A strict-correlation bound on the ground state of four electrons hopping on 7 sites of a square lattice

A finite lattice model has four spin-polarized electrons, at most one per site. The sites are A (1,0), B (2,0), C (3,0), D (0,1), E (1,1), F (2,1), G (2,2):

    A B C
  D E F
      G

The screened pair energy 100 exp(−r/3)/r is rounded to w = 72, 44, 26, 21, 11 at squared distances r² = 1, 2, 4, 5, 10. A trap 14r² around F gives the rounded site energies v = A 28, B 14, C 28, D 56, E 14, F 0, G 14. With n_i counting the particles on site i, the Hamiltonian is Ĥ = T + Σ v_i n_i + W, where W is the total repulsion and T hops with amplitude −t = −10 along the bonds AB, AE, BC, BF, DE, EF, FG. E₀ is its lowest eigenvalue.

Bounds are rounded outwards (lower ones down, upper ones up). Gaps come from the printed numbers.

The pair energies are
   B  C  D  E  F  G
A 72 26 44 72 44 21
B    72 21 44 72 26
C       11 21 44 21
D          72 26 21
E             72 44
F                72

Upper bounds. Without hopping, the best configuration (list of occupied sites) is ACDG, with repulsion 26 + 44 + 21 + 11 + 21 + 21 = 144 and site energy 126, so E₀ ≤ 270. A trial vector from diagonalizing 35 states gives E₀ ≤ 253.624, with ⟨n⟩ = A 0.73, B 0.21, C 0.97, D 0.86, E 0.19, F 0.08, G 0.95 (rounding makes them total 3.99). Gaps are relative to the 16.376 that hopping gains.

Lower bounds. For any potential u, Ĥ = (T + Σ (v_i + u_i) n_i) + (W − Σ u_i n_i). The first part describes free fermions, and is at least the sum of its lowest filled levels, which are rounded down here. The second is classical, and is at least its minimum over the 35 configurations.
1. Take u = 0. The filled levels sum to −13.367 + 7.911 + 10.500 + 20.492 = 25.536. The classical minimum is 144, at ACDG. So E₀ ≥ 169.536 (gap 513%).
2. Take u = −v, which leaves bare hopping. The filled levels sum to −23.345 − 10.000 − 7.420 + 0.000 = −40.765. The classical minimum is 144 + 126 = 270, at ACDG. So E₀ ≥ 229.235 (gap 149%).
3. Take the mean field of the trial occupations, Σ_{j≠i} w_ij ⟨n_j⟩, rounded and shifted: u = (44, 108, 0, 12, 121, 123, 2). The filled levels sum to 15.056 + 26.910 + 65.731 + 69.348 = 177.045. The classical minimum is 307 − 364 = −57, at BDEF. So E₀ ≥ 120.045 (gap 816%).
4. Maximize over u, which is Kohn–Sham theory with the strictly correlated functional, and round: u = (17, 43, 0, 0, 58, 68, 17). The filled levels sum to 23.751 + 28.258 + 37.230 + 51.957 = 141.196. The classical minimum is 195 − 85 = 110, at ACDF (tied with ACDG, BCEG, BDEG, BDFG and CDFG). So E₀ ≥ 251.196 (gap 15%).

Before u is rounded, mixtures of the free ground states and of the classical minima share one density, A 0.72, B 0.26, C 0.94, D 0.80, E 0.23, F 0.11, G 0.93 (uncertified; rounding makes them total 3.99). The determinant of the filled levels is itself a trial state, with energy at most 255.1. The gap of 2.428 has two sources: the trial vector lies 0.687 above step 4's sum of levels and 1.741 above its classical minimum. Eight of the vector's likeliest configurations are
configuration | repulsion W | Σu | W − Σu above its minimum | probability
ACDG | 26 + 44 + 21 + 11 + 21 + 21 = 144 | 34 | 0 | 0.569
BCDG | 72 + 21 + 26 + 11 + 21 + 21 = 172 | 60 | 2 | 0.148
ACEG | 26 + 72 + 21 + 21 + 21 + 44 = 205 | 92 | 3 | 0.098
CDEG | 11 + 21 + 21 + 72 + 21 + 44 = 190 | 75 | 5 | 0.045
ACDF | 26 + 44 + 44 + 11 + 44 + 26 = 195 | 85 | 0 | 0.034
BCEG | 72 + 44 + 26 + 21 + 21 + 44 = 228 | 118 | 0 | 0.032
CDFG | 11 + 44 + 21 + 26 + 21 + 72 = 195 | 85 | 0 | 0.029
ABDG | 72 + 44 + 21 + 21 + 26 + 21 = 205 | 77 | 18 | 0.020

Changing the hopping, with u optimized anew and each gap relative to that hopping's gain:
t | E₀ ≥, with u = 0 | E₀ ≥, best u | E₀ ≤ | gap
2 | 185.0 | 269.044 | 269.194 | 19%
5 | 180.8 | 264.37 | 265.23 | 18%
10 | 169.5 | 251.196 | 253.624 | 15%
15 | 155.7 | 234.89 | 238.87 | 13%
50 | 30.2 | 101.65 | 112.17 | 6.7%
200 | −576.9 | −503.55 | −488.73 | 2.0%